He⁺, 0.6 bohr off the centre of a cavity of radius 3, m = 1: a lower bound from the local energy, built term by term

An electron moves at distance a from a nucleus A of charge 2, fixed on the z axis at z = −0.3. Its distance from the point B on that axis at z = 0.3 is b, and a hard wall confines it to b ≤ 3. E is the lowest level with angular momentum 1 about the z axis. In atomic units
  H = −∇²/2 + V, with V = −2/a.
A large variational calculation gives E ≈ −0.19632 (computed). The task is to prove a lower bound without a basis set.

The configurations are |a − b| ≤ 0.6 ≤ a + b with b ≤ 3. Let c = (a² + b² − 0.36)/(2ab), the cosine of the angle between the directions to A and B. The lowest state is unique and has no nodes beyond those that its symmetry forces, so it is χ times a function of a and b, where χ = x + iy. As ∇²χ = 0, ∇²(χf) = χΔf, where Δf = ∇²f + 2∇χ·∇f/χ. Then
  |∇a|² = 1, |∇b|² = 1, ∇a·∇b = c, Δa = 4/a, Δb = 4/b.

The local energy of φ = χ exp(−S) is
  W = Hφ/φ = V + ΔS/2 − |∇S|²/2.
For any state ψ of this form, integration by parts gives ⟨ψ|H − W|ψ⟩ = ∫|∇ψ − ψ∇φ/φ|²/2 ≥ 0, so E ≥ inf W (Barta's inequality). Here S must be finite inside the region. It may have cusps, but no kink across a surface, which would add a delta function to W. W is concave in the coefficients of S, so optimizing them is a convex problem with one constraint for each configuration, and only a few constraints are active. Adding a multiple of f to S changes W at the rate Δf/2 − ∇S·∇f. It can raise the best bound by at most its coefficient times the sum of these rates, weighted by the active constraints' Lagrange multipliers. Limits are for ε → 0⁺. Where W diverges, the constraint is that its leading coefficient is not negative, and the rates are those of that coefficient. The rates use the printed coefficients. Multipliers and optimized values are only computed. The multipliers add up to 1, apart from those where W diverges, and negligible ones are left out. “Proved” means that W ≥ the bound, with its denominators cleared, was verified rigorously for all configurations by Bernstein subdivision. Proved bounds are rounded down, and the gaps and their percentages come from the bounds and E as printed.

Start with S = αa + β ln(9 − b²), for which
  W = 2(α − 1)/a − α²/2 − 5β/(9 − b²) + 2αβbc/(9 − b²) − 2(β² + β)b²/(9 − b²)².
With β = −0.74 and α = 1, E ≥ −0.291 is proved, which leaves a gap of 0.095 to the computed E.
At the optimum, the active constraints are:
  (1) a = 2.66, b = 2.06 (on the axis, on the side of B): multiplier 1
  (2) a = ε, b = 0.6 + ε (at A): εW → 2α − 2, multiplier 0.45
Constraint (1) lies on a = 0.6 + b, where
  W = 10(α − 1)/(3 + 5b) − 5β/(9 − b²) − 2βb²/(9 − b²)² − (α − 2βb/(9 − b²))²/2.

Each new term comes from a scan of simple ones, with constants sized from the variational wave function. Every candidate in turn is added, with all the coefficients roughly optimized, and one is picked by how much of the gap it closes, with a penalty for a long Δf. The other candidates shown are sampled afterwards, favouring those that gain, but leaving out any that beat it or nearly tie. Pairs of the candidates shown are tried too, though some may be skipped. A pair is kept only if it looks clearly better than those tried that include the term picked and have no tiny coefficient. The search also tries dropping a term that it added earlier, or changing any constant in it. These tries are reported only when they are adopted.

Round 1. About 45 candidates are tried for a term γf, including these:
  f = ln(1 + b²), Δf = 10/(1 + b²) − 4b²/(1 + b²)².
  f = ln(10 + b²), Δf = 10/(10 + b²) − 4b²/(10 + b²)².
  f = a²/(3 + a²), Δf = 6(15 + a²)/(3 + a²)³.
  f = ln(29 − b²), Δf = −10/(29 − b²) − 4b²/(29 − b²)².
With all the coefficients optimized again:
  f | rates at (1), (2) | weighted sum | best γ | bound
  ln(1 + b²) | −0.64, 0 | −0.64 | −0.042 | −0.265
  ln(10 + b²) | −0.17, 0 | −0.17 | −0.42 | −0.225
  a²/(3 + a²) | −0.19, 0 | −0.19 | −0.070 | −0.279
  ln(29 − b²) | 0.057, 0 | 0.057 | 0.95 | −0.244
Keep ln(10 + b²), so that S = αa + β ln(9 − b²) + γ ln(10 + b²).
With γ = −0.43, β = −0.984 and α = 1, E ≥ −0.226 is proved, which leaves a gap of 0.030.
At the optimum, the active constraints are:
  (1) a = 1.78, b = 1.18 (on the axis, on the side of B): multiplier 0.55
  (2) a = 1.83, b = 2.43 (on the axis, on the side of A): multiplier 0.26
  (3) a = 0.6, b = 1.2 (on the axis, on the side of A): multiplier 0.19
Constraint (2) lies on a = b − 0.6, where
  W = 5γ/(10 + b²) − 2γb²/(10 + b²)² + 10(α − 1)/(5b − 3) − 5β/(9 − b²) − 2βb²/(9 − b²)² − (α + 2γb/(10 + b²) − 2βb/(9 − b²))²/2.

Round 2. About 45 candidates are tried for a term δf, including these:
  f = b²/(5 + a), Δf = 10/(5 + a) − 4b²/(a(5 + a)²) − 4bc/(5 + a)² + 2b²/(5 + a)³.
  f = b⁶, Δf = 54b⁴.
  f = ln(10 + a²), Δf = 10/(10 + a²) − 4a²/(10 + a²)².
  f = b²/(0.5 + a), Δf = 10/(0.5 + a) − 4b²/(a(0.5 + a)²) − 4bc/(0.5 + a)² + 2b²/(0.5 + a)³.
  f = b², Δf = 10.
With all the coefficients optimized again:
  f | rates at (1), (2), (3) | weighted sum | best δ | bound
  b²/(5 + a) | 0.27, −0.90, 0.20 | −0.048 | no gain (meaning under about 1% of what is left to gain)
  b⁶ | 36, −290, 38 | −48 | −0.000030 | −0.2238
  ln(10 + a²) | 0.014, −0.32, 0.33 | −0.013 | no gain
  b²/(0.5 + a) | 0.62, −1.9, −1.5 | −0.44 | −0.0094 | −0.2216
  b² | 2.1, −6.7, 2.1 | −0.19 | −0.0078 | −0.2244
Keep b²/(0.5 + a), so that S = αa + β ln(9 − b²) + γ ln(10 + b²) + δb²/(0.5 + a).
With δ = −0.009, γ = −0.37, β = −0.98 and α = 0.991, E ≥ −0.223 is proved, which leaves a gap of 0.027.
At the optimum, the active constraints are:
  (1) a = 1.63, b = 1.03 (on the axis, on the side of B): multiplier 0.53
  (2) a = 2.97, b = 2.37 (on the axis, on the side of B): multiplier 0.35
  (3) a = 0.6, b = 1.2 (on the axis, on the side of A): multiplier 0.1
  (4) a = 0.13, b = 0.47 (between A and B): multiplier 0.02

Round 3. About 45 candidates are tried for a term ηf, including these:
  f = b³, Δf = 18b.
  f = ln(0.5 + a), Δf = 4/(a(0.5 + a)) − 1/(0.5 + a)².
  f = b⁴, Δf = 28b².
  f = a²/(0.5 + a), Δf = 10/(0.5 + a) − 8a/(0.5 + a)² + 2a²/(0.5 + a)³.
With all the coefficients optimized again:
  f | rates at (1), (2), (3), (4) | weighted sum | best η | bound
  b³ | 5.5, −16, 5.5, 4.9 | −2.0 | −0.0013 | −0.2198
  ln(0.5 + a) | −0.083, −0.49, 1.5, 22 | 0.37 | 0.011 | −0.2201
  b⁴ | 9.7, −41, 12, 3.5 | −7.9 | −0.00032 | −0.2195
  a²/(0.5 + a) | 0.080, −1.5, 1.9, 6.3 | −0.17 | −0.030 | −0.2199
Keep b⁴, so that S = αa + β ln(9 − b²) + γ ln(10 + b²) + δb²/(0.5 + a) + ηb⁴.
With η = −0.0003, δ = −0.01, γ = −0.37, β = −0.997 and α = 0.991, E ≥ −0.221 is proved, which leaves a gap of 0.025.
At the optimum, the active constraints are:
  (1) a = 1.91, b = 1.31 (on the axis, on the side of B): multiplier 0.61
  (2) a = 2.94, b = 2.34 (on the axis, on the side of B): multiplier 0.26
  (3) a = 0.75, b = 1.35 (on the axis, on the side of A): multiplier 0.1
  (4) a = 0.13, b = 0.47 (between A and B): multiplier 0.03
  (5) a = 2.4, b = 3 − ε (at the wall, on the axis, on the side of A): ε²W → −β²/2 − β/2, multiplier 0.15

Round 4. About 35 candidates are tried for a term ζf, including these:
  f = ab, Δf = 4a/b + 4b/a + 2c. It makes εW → 6ζ/5 at a = 0.6 + ε, b = ε, so on its own it needs ζ ≥ 0.
  f = ab⁴, Δf = 28ab² + 4b⁴/a + 8b³c.
  f = a², Δf = 10.
  f = a³b², Δf = 10a³ + 18ab² + 12a²bc.
  f = ln(39 + a² − b²), Δf = −36/(25(39 + a² − b²)²).
  f = a²/(0.5 + a).
With all the coefficients optimized again:
  f | rates at (1), (2), (3), (4), (5) | weighted sum | best ζ | bound
  ab | 1.2, −6.4, 3.0, 6.5, 0 | −0.44 | no gain
  ab⁴ | 33, −97, 24, 0.74, 0 | −2.7 | no gain
  a² | 0.20, −7.8, 3.1, 4.8, 0 | −1.5 | −0.00098 | −0.2190
  a³b² | 46, −180, 14, 0.21, 0 | −17 | no gain
  ln(39 + a² − b²) | −0.037, −0.062, 0.040, −0.030, 0 | −0.036 | −0.027 | −0.2191
  a²/(0.5 + a) | −0.18, −1.5, 1.3, 6.3, 0 | −0.18 | −0.036 | −0.2174
Some of their pairs, including the one that looked best, as ζf + κg:
  f | g | best ζ, κ | bound
  ab⁴ | a²/(0.5 + a) | 0.000056, −0.060 | −0.2172
  ab⁴ | a² | 0.00016, −0.0042 | −0.2183
  ab | ln(39 + a² − b²) | 0.053, −1.0 | −0.2113
  ab | a² | 0.065, −0.031 | −0.2083
Keep ab and a², so that S = αa + β ln(9 − b²) + γ ln(10 + b²) + δb²/(0.5 + a) + ηb⁴ + ζab + κa².
With κ = −0.03, ζ = 0.062, η = −0.001, δ = 0.017, γ = −0.876, β = −1 and α = 0.999, E ≥ −0.2086 is proved, which leaves a gap of 0.012.

In all, S = 0.999a − ln(9 − b²) − 0.876 ln(10 + b²) + 0.017b²/(0.5 + a) − 0.001b⁴ + 0.062ab − 0.03a²
gives E ≥ −0.2086. The gap is 13% of the first one. Optimized, all the terms give −0.2083, and leaving out one that was added earlier would give:
  without ln(10 + b²): −0.238
  without b²/(0.5 + a): −0.2106
  without b⁴: −0.2152
  without ab: −0.219